⁸⁹Nb in the p1/2–g9/2 shell model with a Gaussian force, spin 7/2

⁸⁹Nb is modelled as three protons and ten neutrons outside an inert ⁷⁶Sr core, in the finite basis of the orbits 1p1/2 and 0g9/2 at ε = 0 and 0.9 MeV. They interact only through the force v exp(−r₁₂²/(0.8 b)²), for oscillator orbitals of length b, with v = −40, −40, 0 and 0 MeV in triplet-even, singlet-even, triplet-odd and singlet-odd states. Bound E, the lowest of the 97 levels with spin I = 7/2 and either parity.

Bounds are rounded outwards (lower ones down, upper ones up). Gaps come from the printed numbers.

Diagonal elements of the interaction V, in MeV:
p1/2–p1/2, J = 0, 1: −0.78, −1.11
p1/2–g9/2, J = 4, 5: −0.86, −0.57 (T = 0) and −0.02, −0.44 (T = 1)
g9/2–g9/2, J = 0…9: −1.63, −0.94, −0.63, −0.58, −0.32, −0.46, −0.20, −0.55, −0.15, −1.35
Between J = 0 pairs in p1/2, g9/2, V ≈ [−0.78, −0.52; −0.52, −1.63].

Average over all determinants of protons (p1/2)² (g9/2)¹, neutrons (p1/2)² (g9/2)⁸. Pair counts times means of the unrounded V, isospin 0 then 1, are 3·(−1.1111) + 3·(−0.7837) for p1/2–p1/2, 9·(−0.7014) + 27·(−0.2520) for p1/2–g9/2 and 4.4·(−0.8333) + 31.6·(−0.2851) for g9/2–g9/2. With Σε = 8.1, this centroid, taken without regard to spin, is −23.38.

H is the sum over 78 pairs of V + (ε₁ + ε₂)/12, whose lowest eigenvalues, with their (J, T), are at least −1.761 (0⁺, 1), −1.282 (1⁺, 0), −1.202 (9⁺, 0) and −0.790 (4⁻, 0). So E ≥ 78·(−1.761) ≥ −137.36. By Sasaki's bound one pair state holds at most (13 − 1)/2 = 6 pairs, so filling the multiplets gives E ≥ 18·(−1.761) + 18·(−1.282) + 42·(−1.202) ≥ −105.26.

Minimizing ⟨H⟩ over two-body density matrices that obey necessary conditions gives a lower bound. Coupled to good angular momentum, the matrix has 18 entries, with ⟨I²⟩ = 63/4 (which fixes the spin only on average) and ⟨T²⟩ ≥ 63/4. D, Q and G require ⟨O†O⟩ ≥ 0 for O = aa, a†a† and a†a, and T1 and T2 require ⟨O†O + OO†⟩ ≥ 0 for a†a†a† and a†a†a, in blocks labelled by the rank, parity and isospin of O. Where a row's optimum clearly violates a block not yet imposed, one is named. The last row gives up isospin averaging, to fix exactly Z = 3 valence protons.
conditions | blocks, largest size | E ≥ | gap | violated eigenvalue | time
D | 14, 2 | −105.46 | 10992% | G(1⁺, 0): −22 | 10 ms
DQ | 28, 2 | −69.63 | 6150% | G(1⁺, 0): −4.5 | 30 ms
DG | 38, 2 | −29.63 | 745% | Q(7⁺, 0): −0.032 | 40 ms
DQG | 52, 2 | −29.53 | 731% | T2(5/2⁺, 1/2): −0.34 | 40 ms
+T1 | 93, 5 | −28.40 | 578% | T2(11/2⁺, 1/2): −0.17 | 80 ms
+T2 | 140, 16 | −26.44 | 314% | – | 0.2 s
+sharp Z | 156, 32 | −26.00 | 254% | – | 0.5 s
From above, diagonalization in the better parity sector (458 states, 0.3 s) gives −24.12. So −26.00 ≤ E ≤ −24.12 MeV, with the lower bound from the +sharp Z row, whose own certificate isn't printed. Gaps to that upper bound are shares of 0.74 MeV, the trial state's gain below the centroid.

In the trial state, the DQG certificate's squares make up its gap of 5.41 MeV (G 82%, D 11%, Q 7%). Of its 24 G blocks, these matter most. Listed, from unrounded values, are the lowest eigenvalue at the DQ optimum, the MeV lost if the block is dropped, its squares' value in the trial state, and the main transitions in its leading square.
block | eigenvalue | loss | value | transitions
(1⁺, 1) | −1.17 | 1.2 | 2.29 | 89% g9/2→g9/2, 11% p1/2→p1/2
(3⁺, 0) | −1.95 | 1.1 | 0.64 | 100% g9/2→g9/2
(1⁺, 0) | −4.50 | 1.1 | 0.08 | 67% g9/2→g9/2, 33% p1/2→p1/2
(5⁻, 0) | −2.63 | 1.1 | 0.35 | 81% g9/2→p1/2, 19% p1/2→g9/2
(7⁺, 0) | −1.51 | 0.23 | 0.56 | 100% g9/2→g9/2
(5⁺, 0) | −1.81 | 0.19 | 0.23 | 100% g9/2→g9/2
(0⁺, 1) | 0.62 | 0.032 | 0.06 | 89% p1/2→p1/2, 11% g9/2→g9/2
(2⁺, 1) | 0.45 | 0.025 | 0.19 | 100% g9/2→g9/2

The orbits' occupations (uncertified), and the number of pairs in the fullest J = 0 isotriplet:
optimum | p1/2 | g9/2 | pairs
DQ | 2.00 | 11.00 | 29.45
DQG | 3.00 | 10.00 | 2.72
+T1 | 2.80 | 10.20 | 2.94
+T2 | 3.59 | 9.41 | 2.86
diagonalization | 3.76 | 9.24 | 2.80

The lowest level of each of these spins, with the same H, has these two lower bounds and upper bound:
I | DQG | +T2, proton number fixed exactly | E ≤
1/2 | −29.55 | −26.13 | −24.98
3/2 | −29.55 | −26.11 | −24.11
5/2 | −29.54 | −26.07 | −24.24
7/2 | −29.53 | −26.00 | −24.12
9/2 | −29.52 | −25.91 | −25.17
11/2 | −29.51 | −25.80 | −24.15
13/2 | −29.48 | −25.65 | −24.32
These figures can't order I = 1/2, 3/2, 5/2, 7/2, 11/2 or 13/2 against I = 9/2. A mixture of the I = 1/2 and 9/2 trial states has the same ⟨I²⟩ as I = 7/2 and an energy of at most −25.09, so no further positivity condition could lift that spin's bound above that energy.